Ground-state bootstrap of three planar rotors with ferromagnetic coupling

The angles φⱼ have period 2π, and nⱼ = −i ∂/∂φⱼ has no cut-off. H = 0.5n₁² + n₂² + n₃² + V, with
  V = −cos 2φ₁ − cos(φ₁ − φ₂) − cos(φ₂ − φ₃).
Bound the ground energy E₀ on both sides.

Bounds are rounded outwards (lower ones down, upper ones up). Gaps and growth factors come from the printed numbers.

The ground state is invariant under (φ₁, φ₂, φ₃) → (−φ₁, −φ₂, −φ₃) and (φ₁, φ₂, φ₃) → (φ₁ + π, φ₂ + π, φ₃ + π). For an angle θ, write i[H, θ] = 2κm with [θ, m] = i, and V′ = i[m, V]. The stationarity of m sin tθ is the recursion 2κt⟨m cos tθ m⟩ = ⟨V′ sin tθ⟩ − ½κt³⟨cos tθ⟩. For instance, at t = 1:
  θ = 2φ₁: κ = 2, m = 0.5n₁, V′ = sin 2φ₁ + 0.5 sin(φ₁ − φ₂)
    ⟨m cos θ m⟩ = (2 − 4⟨cos 2φ₁⟩ + ⟨cos(φ₁ + φ₂)⟩ − 2⟨cos 4φ₁⟩ − ⟨cos(3φ₁ − φ₂)⟩)/16
  θ = φ₁ − φ₂: κ = 1.5, m = (n₁ − 2n₂)/3, V′ = (2 sin 2φ₁ + 3 sin(φ₁ − φ₂) − 2 sin(φ₂ − φ₃))/3
    ⟨m cos θ m⟩ = (6 + 4⟨cos(φ₁ + φ₂)⟩ + 4⟨cos(φ₁ − φ₃)⟩ − 9⟨cos(φ₁ − φ₂)⟩ − 4⟨cos(3φ₁ − φ₂)⟩ − 6⟨cos(2φ₁ − 2φ₂)⟩ − 4⟨cos(φ₁ − 2φ₂ + φ₃)⟩)/36
  θ = φ₂ − φ₃: κ = 2, m = 0.5n₂ − 0.5n₃, V′ = −0.5 sin(φ₁ − φ₂) + sin(φ₂ − φ₃)
    ⟨m cos θ m⟩ = (2 + ⟨cos(φ₁ − φ₃)⟩ − 4⟨cos(φ₂ − φ₃)⟩ − ⟨cos(φ₁ − 2φ₂ + φ₃)⟩ − 2⟨cos(2φ₂ − 2φ₃)⟩)/16

For a real periodic F, H is the local energy ε = (H exp F)/exp F plus a positive form in the operators ∂ⱼ − ∂ⱼF. Take
  F = 0.33 cos 2φ₁ + 0.31 cos(φ₁ − φ₂) + 0.32 cos(φ₂ − φ₃)
  ∂₁F = −0.66 sin 2φ₁ − 0.31 sin(φ₁ − φ₂)
  ∂₂F = 0.31 sin(φ₁ − φ₂) − 0.32 sin(φ₂ − φ₃)
  ∂₃F = 0.32 sin(φ₂ − φ₃)
  ε = −0.283375 − 0.34 cos 2φ₁ − 0.1023 cos(φ₁ + φ₂) − 0.0992 cos(φ₁ − φ₃) − 0.535 cos(φ₁ − φ₂) − 0.36 cos(φ₂ − φ₃) + 0.1089 cos 4φ₁ + 0.1023 cos(3φ₁ − φ₂) + 0.072075 cos(2φ₁ − 2φ₂) + 0.0992 cos(φ₁ − 2φ₂ + φ₃) + 0.1024 cos(2φ₂ − 2φ₃)
A sum of squares proves ε ≥ −1.37, so E₀ ≥ −1.37. With more harmonics,
  F = 0.42 cos 2φ₁ + 0.05 cos(φ₁ + φ₂) + 0.36 cos(φ₁ − φ₂) + 0.41 cos(φ₂ − φ₃) − 0.01 cos 4φ₁ − 0.02 cos(3φ₁ − φ₂) − 0.02 cos(2φ₂ − 2φ₃)
  ε = −0.446675 − 0.1342 cos 2φ₁ − 0.0774 cos(φ₁ + φ₂) − 0.0205 cos(φ₁ + φ₃) − 0.1476 cos(φ₁ − φ₃) − 0.4558 cos(φ₁ − φ₂) + 0.009 cos 2φ₂ − 0.1472 cos(φ₂ − φ₃) + 0.0959 cos 4φ₁ + 0.0282 cos(3φ₁ + φ₂) + 0.0082 cos(3φ₁ − φ₃) + 0.0422 cos(3φ₁ − φ₂) + 0.001875 cos(2φ₁ + 2φ₂) + 0.0977 cos(2φ₁ − 2φ₂) + 0.0205 cos(φ₁ + 2φ₂ − φ₃) + 0.0144 cos(φ₁ + φ₂ − 2φ₃) + 0.002 cos(φ₁ − φ₂ + 2φ₃) + 0.1476 cos(φ₁ − 2φ₂ + φ₃) + 0.0081 cos(2φ₂ − 2φ₃) − 0.0168 cos 6φ₁ − 0.001 cos(5φ₁ + φ₂) − 0.0324 cos(5φ₁ − φ₂) − 0.018 cos(4φ₁ − 2φ₂) − 0.0008 cos(3φ₁ + φ₂ − 2φ₃) − 0.0082 cos(3φ₁ − 2φ₂ + φ₃) − 0.002 cos(φ₁ + 3φ₂ − 2φ₃) − 0.0144 cos(φ₁ − 3φ₂ + 2φ₃) − 0.0328 cos(3φ₂ − 3φ₃) + 0.0004 cos 8φ₁ + 0.0012 cos(7φ₁ − φ₂) + 0.0011 cos(6φ₁ − 2φ₂) + 0.0008 cos(3φ₁ − 3φ₂ + 2φ₃) + 0.0016 cos(4φ₂ − 4φ₃)
Now ε ≥ −1.13, so E₀ ≥ −1.13.

At level L, an operator O combines products of up to L of V's exponentials, and of up to L − 1 with one nⱼ. Every state has ⟨O†O⟩ ≥ 0, and the ground state is stationary and has ⟨O†[H, O]⟩ ≥ 0 too. The least and greatest ⟨H⟩ that they allow bound E₀, by exactly checked semidefinite duals. The gap is from the lower bound to the best trial energy, relative to the energy gained from V, −E₀ ≈ 0.788.

L | operators | lower, from ⟨O†O⟩ alone | lower | upper | gap | seconds
1 | 10 | −1.149 | −0.987 | none | 0.25 | 0.1
2 | 46 | −0.832 | −0.803 | 1.274 | 0.020 | 2

Trial states give E₀ ≤ −0.610 (a product state) and E₀ ≤ −0.787 (all |nⱼ| ≤ 9). With constraints left out at level 2:

restriction | lower | distance from the best trial energy grows by
no exponential multiplies an nⱼ | −0.842 | ×3.4
only multiples of one term's angle | −0.817 | ×1.9
no product of two exponentials | −0.850 | ×3.9
no new operator uses φ₁ − φ₂ | −0.866 | ×4.9
no new operator uses φ₂ − φ₃ | −0.863 | ×4.8

The constraints bound other means too. The last two columns are uncertified.

mean of | certified at level 2, with ⟨H⟩ ≤ the trial energy | an optimum of ⟨O†O⟩ ≥ 0 at level 1 | product state
cos(φ₁ − φ₂) | [0.512, 0.610] | 0.62 | 0.58
cos(φ₂ − φ₃) | [0.41, 0.52] | 0.55 | 0.35
cos 2φ₁ | [0.41, 0.52] | 0.55 | 0.55
n₁² | [0.49, 0.73] | 0.47 | 0.80
n₁n₂ | [−0.150, −0.081] | −0.070 | 0 within 10⁻⁴
n₃² | [0.104, 0.189] | 0.13 | 0.15

The harmonic approximation min V + ½Σω, with min V ≈ −3 and ω ≈ 0.792, 2, 2.524, gives −0.342, which is provably too high.